Frustrating spins 1/2 and 5/2 on a sawtooth ring of 3 triangles

Sites 1, 3, 5 have spin s = 5/2; sites 2, 4, 6 have spin s = 1/2. H = Σ J Sᵢ·Sⱼ over 9 bonds:
J = 1 on 1–2, 1–6, 2–3, 3–4, 4–5, 5–6
J = x on 1–3, 1–5, 3–5
As x rises from 0, bound the first point x* at which the ground state's total spin changes.

Bounds are rounded outwards (lower ones down, upper ones up), and the intercepts and slopes of the states' lines are rounded up. Percentages come from the printed bounds.

Write H = A + xB. For x ≤ 0, Lieb–Mattis applies to the sublattices {1,3,5} and {2,4,6}, of spins 3×5/2 = 15/2 and 3×1/2 = 3/2, so S = 6. Let E be the lowest energy with S = 6, and F that of the other 9 sectors. Certified diagonalization (<0.1 s) gives, at x = 0:
S | multiplets | energy ≥ | slope ⟨B⟩ ≤
2 | 37 | −5.983 | −6.546
3 | 41 | −6.671 | −1.825
4 | 36 | −7.390 | 3.859
5 | 28 | −8.156 | 10.549
6 | 20 | −8.942 | 18.242
7 | 12 | −4.025 | 18.493
8 | 5 | 1.499 | 18.751
9 | 1 | 7.499 | 18.751
The 2 sectors left out have energy ≥ −5.459.

Split B into solvable pieces, with S(…) summing spins:
  0.5 S(1,3,5)² ≥ 0.5×(1/2)×(3/2) = 0.375
Subtract the squares' s(s+1) terms, 1.5×8.75 = 13.125. So B ≥ 0.375 − 13.125 = −12.75. By Weyl, F ≥ −8.156 − 12.75x while E's state at x = 0 gives E ≤ −8.941 + 18.242x, so x* ≥ 0.785/30.992 ≥ 0.0253.

E and F are concave, so they lie above their chords and below their states' lines ⟨A⟩ + x⟨B⟩. The spin holds while one of E's lines is under F's chords, and has changed once one of F's lines is under E's chords. A coarse scan first finds the spin changed at x = 0.5, so start there.
x = 0.5: E ≥ −0.175 with line −8.048 + 15.749x, and F ≥ −11.402 (S = 0) with line −5.264 − 12.273x.
  −8.941 + 18.242x minus F's chord is −0.785 at 0 and 11.582 at 0.5, so x* ≥ 0.5×0.785/12.367 ≥ 0.031.
  S = 5's line from x = 0, −8.155 + 10.549x, minus E's chord is 0.787 at 0 and −2.7055 at 0.5, so x* ≤ 0.5×0.787/3.4925 ≤ 0.113.
x = 0.05: E ≥ −8.032 with line −8.94 + 18.178x, and F ≥ −7.631 (S = 5) with line −8.153 + 10.467x.
  [0, 0.05] is safe: at worst, at 0.05, −8.031 < −7.631.
  −8.94 + 18.178x minus F's chord is −0.4001 at 0.05 and 11.551 at 0.5, so x* ≥ 0.05 + 0.45×0.4001/11.9511 ≥ 0.065.
  −8.153 + 10.467x minus E's chord is 0.40235 at 0.05 and −2.7445 at 0.5, so x* ≤ 0.05 + 0.45×0.40235/3.14685 ≤ 0.108.
x = 0.13: E ≥ −6.582 with line −8.928 + 18.048x, and F ≥ −6.928 (S = 3) with line −6.647 − 2.16x.
  −8.928 + 18.048x minus F's chord is −0.3946 at 0.05 and 0.34624 at 0.13, so x* ≥ 0.05 + 0.08×0.3946/0.74084 ≥ 0.0926.
  −8.153 + 10.467x minus E's chord is 0.40235 at 0.05 and −0.21029 at 0.13, so x* ≤ 0.05 + 0.08×0.40235/0.61264 ≤ 0.1026.
x = 0.1: E ≥ −7.1242 with line −8.9342 + 18.1013x, and F ≥ −7.1097 (S = 5) with line −8.1464 + 10.3686x.
  [0.05, 0.1] is safe: at worst, at 0.1, −7.124 < −7.110.
  −8.9342 + 18.1013x minus F's chord is −0.01437 at 0.1 and 0.346969 at 0.13, so x* ≥ 0.1 + 0.03×0.01437/0.361339 ≥ 0.1011.
  −8.1464 + 10.3686x minus E's chord is 0.01466 at 0.1 and −0.216482 at 0.13, so x* ≤ 0.1 + 0.03×0.01466/0.231142 ≤ 0.1020.
x = 0.1023: E ≥ −7.0826 with line −8.9338 + 18.0974x, and F ≥ −7.0858 (S = 5) with line −8.1459 + 10.3637x.
  −8.9342 + 18.1013x minus F's chord is −0.01437 at 0.1 and 0.00336299 at 0.1023, so x* ≥ 0.1 + 0.0023×0.01437/0.01773299 ≥ 0.1018.
  −8.1464 + 10.3686x minus E's chord is 0.01466 at 0.1 and −0.00309222 at 0.1023, so x* ≤ 0.1 + 0.0023×0.01466/0.01775222 ≤ 0.1019.

So 0.1018 ≤ x* ≤ 0.1019. The width is 0.098% of the lower end, and Weyl's bound reached 25% of that end. To first order in x, S = 5 would cross at (−8.156 + 8.942)/(18.242 − 10.549) ≈ 0.102. Classical spins start to cant near 0.100. Further diagonalization finds a ground state with S = 5 at x = 0.103; S = 0 at x = 0.5, 1, 1.5, 2, 3, 5 and 10.